Lowest subband of a wire of L-shaped section with 500 meV barriers

In this cross-section the outer rectangles reach to infinity. The inner columns are 4 and 4 nm wide, and the inner rows, from the top, 8 and 5 nm high.

  1    2    3    4
  5   [6]   7    8
  9  [10] [11]  12
 13   14   15   16

Brackets mark the well material, with V = 0 and effective mass m = 0.04. Elsewhere V = 500 meV and m = 0.08. Bound the lowest level E of −∇·c∇ + V in the plane, where c = (38.1/m) meV·nm². Then bound the probabilities of some well-occupied rectangles.

Bounds, including those on probabilities, are rounded outwards (lower ones down, upper ones up). Gaps and the probabilities' ranges come from the printed bounds.

In meV and nm, c = 952.5 in the well and 476.3 outside. Motion along any one column or row costs at least that line's one-dimensional lowest level ε.

line | well widths | ε ≥
column 1, 5, 9, 13 | no well | 500
column 2, 6, 10, 14 | 13 nm | 33
column 3, 7, 11, 15 | 5 nm | 121.8
column 4, 8, 12, 16 | no well | 500
row 1, 2, 3, 4 | no well | 500
row 5, 6, 7, 8 | 4 nm | 156
row 9, 10, 11, 12 | 8 nm | 67.1
row 13, 14, 15, 16 | no well | 500

With ε as the potential along the other axis, and the smaller c throughout, the adiabatic bound is E ≥ 113.3 by columns and 128.1 by rows. Hard walls around an 8×5 nm rectangle give E ≤ 952.5×89π²/1600 ≤ 523.0, too high to show binding.

Hersch's method gives each shared border its own number p, and adds p∫ψ² over that border to the energy on one side and −p∫ψ² on the other, which changes nothing in total. Each rectangle then separates into intervals with these Robin coefficients at their ends (c∂ψ/∂n + pψ = 0), and E is at least the lowest rectangle's level. The table gives each interval's two coefficients and its ground state, with rounded constants and coordinates measured within the rectangle, and adds up the exact levels, each rounded down.

rectangle | x ends: ground state | y ends: ground state | level ≥
1 | (open, −280): exp(0.588x) | (−295, open): exp(−0.619y) | 500 − 164.7 − 182.8 = 152.5
2 | (280, 405): sin(0.484(4−x) + 0.52) | (−465, open): exp(−0.976y) | 500 + 111.5 − 454.1 = 157.4
3 | (−405, 405): exp(−0.850x) | (−55, open): exp(−0.115y) | 500 − 344.5 − 6.4 = 149.1
4 | (−405, open): exp(−0.850x) | (−30, open): exp(−0.0630y) | 500 − 344.5 − 1.9 = 153.6
5 | (open, −415): exp(0.871x) | (−10, 295): sin(0.149(8−y) + 0.24) | 500 − 361.7 + 10.6 = 148.9
6 | (415, 320): cos(0.389x − 0.84) | (−75, 465): sin(0.0775(8−y) + 0.16) | 143.9 + 5.7 = 149.6
7 | (−320, 190): cosh(0.673(4−x) + 0.68) | (−250, 55): cosh(0.525(8−y) + 0.22) | 500 − 216.1 − 131.4 = 152.5
8 | (−190, open): exp(−0.399x) | (−360, 30): cosh(0.756(8−y) + 0.084) | 500 − 75.9 − 272.2 = 151.9
9 | (open, −425): exp(0.892x) | (285, 10): sin(0.251y + 0.40) | 500 − 379.3 + 30.0 = 150.7
10 | (425, 50): sin(0.292x + 0.58) | (430, 75): sin(0.265y + 0.53) | 81.3 + 67.1 = 148.4
11 | (−50, 450): sin(0.224(4−x) + 0.44) | (430, 250): cos(0.325y − 0.95) | 47.9 + 100.6 = 148.5
12 | (−450, open): exp(−0.945x) | (295, 360): sin(0.411(5−y) + 0.50) | 500 − 425.2 + 80.6 = 155.4
13 | (open, −290): exp(0.609x) | (open, −285): exp(0.598y) | 500 − 176.6 − 170.6 = 152.8
14 | (290, 0): cos(0.284(4−x)) | (open, −430): exp(0.903y) | 500 + 38.3 − 388.3 = 150.0
15 | (0, 280): cos(0.281x) | (open, −430): exp(0.903y) | 500 + 37.6 − 388.3 = 149.3
16 | (−280, open): exp(−0.588x) | (open, −295): exp(0.619y) | 500 − 164.7 − 182.8 = 152.5

Hence E ≥ 148.4, set by rectangle 10. Subdividing tightens this. Each row below uses the optimal p on its grid for the lower bound, and Rayleigh–Ritz with piecewise biquadratic functions for the upper one. Those end in exponential tails.

parts per inner side | per open side | numbers p | lower | upper | gap/upper | time
1 | 1 | 24 | 149.2 | 156.0 | 4.4% | 8 ms
2 | 2 | 112 | 151.4 | 154.1 | 1.8% | 20 ms
4 | 4 | 480 | 152.61 | 153.35 | 0.48% | 60 ms
8 | 8 | 1984 | 153.01 | 153.20 | 0.12% | 0.2 s
16 | 17 | 8580 | 153.137 | 153.185 | 0.031% | 1.6 s

Against 153.185, the adiabatic 128.1 is 16% too low, Hersch's 148.4 is 3.1% too low, and the hard-wall value is 3.41 times as high.

Add a potential ±v where the ground state has probability P. As a trial state it gives E(±v) ≤ E ± vP, so with E ≤ 153.185, Hersch's lower bounds on E(+v) and E(−v) confine P.

place | v | E(+v) ≥ | E(−v) ≥ | proved range of P | best trial state
10 | 5 | 154.779 | 151.223 | 31.8% to 39.3% | 35.6%
6 | 5 | 154.338 | 151.633 | 23.0% to 31.1% | 27.0%
11 | 5 | 154.246 | 151.749 | 21.2% to 28.8% | 24.9%
7 | 5 | 153.233 | 152.801 | 0.9% to 7.7% | 4.4%
the barrier | 5 | 153.637 | 152.394 | 9.0% to 15.9% | 12.5%